Ground state of a quantum graph with one independent loop and four Dirichlet ends

The wires are AD, DE, EF, GI, AO, CO of length 1; AB, AC, CD, FG, GH, EO, FO of length 2. On each, the Hamiltonian is −d²/dx². At an end marked O, ψ = 0. At the vertices A to I, ψ is continuous and its outgoing slopes add up to zero. Bound the lowest level λ₁.

Bounds are rounded outwards (lower ones down, upper ones up), and the tabulated energies are rounded up. Gaps come from the printed bounds.

The total length is 20, and cutting AB, FG, GH or GI would isolate a part from O, so rearrangement onto an interval with one free end gives λ₁ ≥ π²/1600 ≥ 0.00616.

The torsion function w solves −w″ = 1. Its vertex values, named after the vertices, obey Σ(own − neighbour's)/ℓ = Σℓ/2, summed over a vertex's wires, of lengths ℓ:

6A − B − C − 2D = 6
−A + B = 2
−A + 4C − D = 5
−2A − C + 5D − 2E = 4
−2D + 5E − 2F = 4
−2E + 4F − G = 5
−F + 4G − H − 2I = 5
−G + H = 2
−2G + 2I = 1

So (A, B, C, D, E, F, G, H, I) = (2693, 3777, 2215, 3457, 3758, 4854, 9190, 10274, 9461)/542.

wire | ℓ | w, with x from the first end | maximum | ∫w | ∫w²
AB | 2 | 2693/542 + 2x − x²/2 | 6.969 at B | 12.604 | 80.14
AC | 2 | 2693/542 + 303x/542 − x²/2 | 5.125 at x = 303/542 | 9.722 | 47.43
AD | 1 | 2693/542 + 1035x/542 − x²/2 | 6.378 at D | 5.757 | 33.31
CD | 2 | 2215/542 + 1163x/542 − x²/2 | 6.378 at D | 11.132 | 62.88
DE | 1 | 3457/542 + 286x/271 − x²/2 | 6.934 at E | 6.739 | 45.44
EF | 1 | 1879/271 + 1367x/542 − x²/2 | 8.956 at F | 8.028 | 64.79
FG | 2 | 2427/271 + 5x − x²/2 | 16.96 at G | 26.578 | 363.91
GH | 2 | 4595/271 + 2x − x²/2 | 18.956 at H | 36.578 | 669.69
GI | 1 | 4595/271 + x − x²/2 | 17.46 at I | 17.289 | 298.93
AO | 1 | 2693/542 − 1211x/271 − x²/2 | 4.969 at A | 2.568 | 8.65
CO | 1 | 2215/542 − 972x/271 − x²/2 | 4.087 at C | 2.127 | 5.92
EO | 2 | 1879/271 − 1337x/542 − x²/2 | 6.934 at E | 7.600 | 36.94
FO | 2 | 2427/271 − 1885x/542 − x²/2 | 8.956 at F | 9.622 | 59.71

For a positive function, the least value of −w″/w is a lower bound (Barta), so λ₁ ≥ 1/max w ≥ 0.05275. As a trial state, w gives λ₁ ≤ ∫w/∫w² ≈ 156.34/1777.7, at most 0.08795.

Grounding one more vertex (ψ = 0 there) gives a lowest level of at most λ₂. The new torsion function peaks at 17.84 for A, 18.60 for B, 18.29 for C, 183/11 for D, 43/3 for E, 10 for F, 6.221 for G, 6.466 for H and 6.391 for I. With G grounded it has A = 287/68, B = 423/68, C = 715/204, D = 979/204, E = 821/204, F = 1331/408, H = 2, I = 1/2 and peaks at B, so Barta gives λ₂ ≥ 0.160.

With more digits, the energy of w is 156.344/1777.74 ≈ 0.087945, and its variance is 20/1777.74 − 0.087945² ≈ 0.0035159. Temple's bound is 0.087945 − 0.0035159/(0.16 − 0.087945), so λ₁ ≥ 0.03915, no better than Barta's 0.05275. Each further step solves −v″ = w and replaces w by v. The table gives its energy and variance, and Temple's bound both with λ₂ ≥ 0.16 and with λ₂ ≥ 0.238, which an exact count of levels proves.

step | upper | variance | lower, with 0.16 | with 0.238 | smaller gap/upper | time so far
1 | 0.08795 | 0.003516 | 0.03915 | 0.06451 | 27% | <1 ms
2 | 0.07455 | 0.000239 | 0.07175 | 0.07308 | 2.0% | 3 ms
3 | 0.0732557 | 2.22×10⁻⁵ | 0.07299 | 0.07312 | 0.19% | 5 ms
4 | 0.0731344 | 2.1×10⁻⁶ | 0.073110 | 0.073121 | 0.018% | 7 ms